A ground-state bootstrap for a spin-½ chain with XZX, XX and X terms

Each site n ∈ ℤ has a spin ½, with Pauli matrices Xₙ, Yₙ, Zₙ, and

H = Σₙ [XₙZₙ₊₁Xₙ₊₂ − 0.5 (XₙXₙ₊₁ + Xₙ)].

Without a trial state, bound ⟨XₙXₙ₊₂⟩ and the energy per site, e, in every translation-invariant ground state.

Bounds are rounded outwards (lower ones down, upper ones up). Widths and percentages come from the printed bounds.

A ground state is stationary and no local operator A can lower its energy, so ⟨[H, A]⟩ = 0 and ⟨A†[H, A]⟩ ≥ 0. Here

[H, Xₙ] = 2i(Xₙ₋₁YₙXₙ₊₁),
[H, Yₙ] = 2i(−0.5Zₙ − 0.5Xₙ₋₁Zₙ − 0.5ZₙXₙ₊₁ + Xₙ₋₂Zₙ₋₁Zₙ − Xₙ₋₁XₙXₙ₊₁ + ZₙZₙ₊₁Xₙ₊₂),
[H, Zₙ] = 2i(0.5Yₙ + 0.5Xₙ₋₁Yₙ + 0.5YₙXₙ₊₁ − Xₙ₋₂Zₙ₋₁Yₙ − YₙZₙ₊₁Xₙ₊₂).

A semidefinite program over locally translation-invariant density matrices on four spins gives only ⟨XₙXₙ₊₂⟩ ≥ −1. Each line adds one equation, or the real part of one inequality, rescaled and with its strings translated to the origin. It was picked for its gain and brevity, from up to 12 violated ones tried at that step. Its value at the previous optimum and the program's new bound follow.
- A = 2X₂ + 2iY₂ − iZ₁Y₂: ⟨3X₁ + 5X₁X₂ − 2Z₁X₂ + 12X₁X₃ − 19X₁Z₂X₃ − 2Z₁X₂X₃ + 4Z₁X₂Z₃X₄⟩ ≥ 0 (was −12.00), and now ⟨XₙXₙ₊₂⟩ ≥ −0.773.
- A = X₁Y₂X₃: ⟨2X₁ + X₁Z₂ + Z₁X₂ + X₁Z₂X₃⟩ = 0 (was −0.49), and now ⟨XₙXₙ₊₂⟩ ≥ −0.685.
- A = X₁X₂ + 2iX₁Y₂ − 2X₁Z₂: ⟨4X₁ − Z₁ − 8X₁X₂ − X₁Z₂ − 9Z₁X₂ − 4X₁X₃ + 2X₁X₂X₃ + 14X₁Z₂X₃ − 2X₁Z₂Z₃ + 2Z₁Z₂X₃⟩ ≤ −4 (was 2.79), and now ⟨XₙXₙ₊₂⟩ ≥ −0.651.
- A = Z₁Y₂: ⟨Y₁Y₂ − Z₁Z₂ + 2X₁Z₃ + X₁Y₂Y₃ − Z₁Z₂X₃ − 2X₁Z₂Y₃Y₄ + 2Z₁Z₂Z₃X₄⟩ = 0 (was 0.89), and now ⟨XₙXₙ₊₂⟩ ≥ −0.637.

Starting afresh from ⟨XₙXₙ₊₂⟩ ≤ 1:
- A = Z₂ + 2X₁X₂ − 2iX₁Y₂: ⟨X₁ − 2Z₁ + 14X₁X₂ − 2X₁Z₂ − 20X₁X₃ − 38X₁Z₂X₃ + 8X₁Z₃X₄ + 4X₁Z₂Z₃X₄⟩ ≥ 4 (was −20.00), and now ⟨XₙXₙ₊₂⟩ ≤ 0.943.
- A = 2X₁X₂ − iX₁Y₂ − iY₁X₂: ⟨X₁ + 2X₁X₂ − Y₁Y₂ − 8X₁X₃ − 12X₁Z₂X₃⟩ ≥ 0 (was −1.71), and now ⟨XₙXₙ₊₂⟩ ≤ 0.883.
- A = X₁Y₂X₃: ⟨2X₁ + X₁Z₂ + Z₁X₂ + X₁Z₂X₃⟩ = 0 (was 0.62), and now ⟨XₙXₙ₊₂⟩ ≤ 0.873.
- A = 2X₁ − iY₁ − iY₁Z₂: ⟨3X₁ + 4X₁X₂ + 2X₁Z₂ − 12X₁X₃ + 2X₁X₂Z₃ − 20X₁Z₂X₃ − 4X₁Z₂X₃Z₄⟩ ≥ 0 (was −0.84), and now ⟨XₙXₙ₊₂⟩ ≤ 0.868.

Starting afresh from e ≤ 1.119:
- A = 3Z₁Y₂ + iZ₁Z₂: ⟨7X₁ + 7X₁X₂ + 6X₁Z₂ + 6Z₁X₂ − 3X₁X₂X₃ − 31X₁Z₂X₃ + 6X₁Z₂X₃X₄⟩ ≥ 3 (was −35.40), and now e ≤ 0.257.
- A = Y₁ + Y₁Z₂ + 2iZ₁X₂: ⟨3X₁ − 2Z₁ + 16X₁X₂ + 4X₁Z₂ − 8X₁X₃ + 2X₁X₂Z₃ − 18X₁Z₂X₃ + 8X₁Z₂X₄ − 4X₁Z₂X₃Z₄ − 4X₁Z₂Z₃X₄⟩ ≥ 4 (was −16.51), and now e ≤ 0.125.
- A = Y₂ + X₁Y₂ + iX₁Z₂: ⟨X₁ − 8X₁X₂ + 2X₁X₃ − 2X₁X₂X₃ + 12X₁Z₂X₃ − 4X₁Z₃X₄ + 4X₁X₂Z₃X₄⟩ ≤ −4 (was 1.39), and now e ≤ 0.084.

The state may be averaged over complex conjugation and over the Pauli strings that commute with H, which settles many equations. With the remaining ones that fit the window (for single strings A within it), and the inequalities of all A on k adjacent spins, the bounds are as follows. Widths are those of e, relative to the estimate |e| ≈ 1.32757 from the trial state below.

spins | k | equations | ⟨XₙXₙ₊₂⟩ | e | width / |e| | time
3 | 1 | 2 | −0.696 to 0.895 | −1.329 to 0.042 | 103% | 0.05 s
4 | 2 | 8 | −0.518 to 0.786 | −1.328 to −0.245 | 82% | 0.1 s
5 | 3 | 36 | 0.59109 to 0.59187 | −1.32760 to −1.32756 | 0.0030% | 2 s
6 | 3 | 152 | 0.59114 to 0.59128 | −1.32758 to −1.32756 | 0.0015% | 28 s

A matrix-product state of bond dimension 4 has ⟨XₙXₙ₊₂⟩ = 0.5912 and proves e ≤ −1.32757. On five spins:

conditions | ⟨XₙXₙ₊₂⟩
equations only | −0.689 to 0.604
equations, k = 1 | −0.529 to 0.600
equations, k = 2 | −0.386 to 0.597
equations, k = 3 | 0.59109 to 0.59187
e ≤ −1.32757 only | 0.585 to 0.599
equations, k = 3, e ≤ −1.32757 | 0.59109 to 0.59187

The interval from commutators, of width 0.00078, is 18 times narrower than the one from the trial energy, of width 0.014. Without a trial state, the best bounds are 0.59114 ≤ ⟨XₙXₙ₊₂⟩ ≤ 0.59128 and −1.32758 ≤ e ≤ −1.32756. They come from the first table's row for six spins. The programs' certificates are not printed.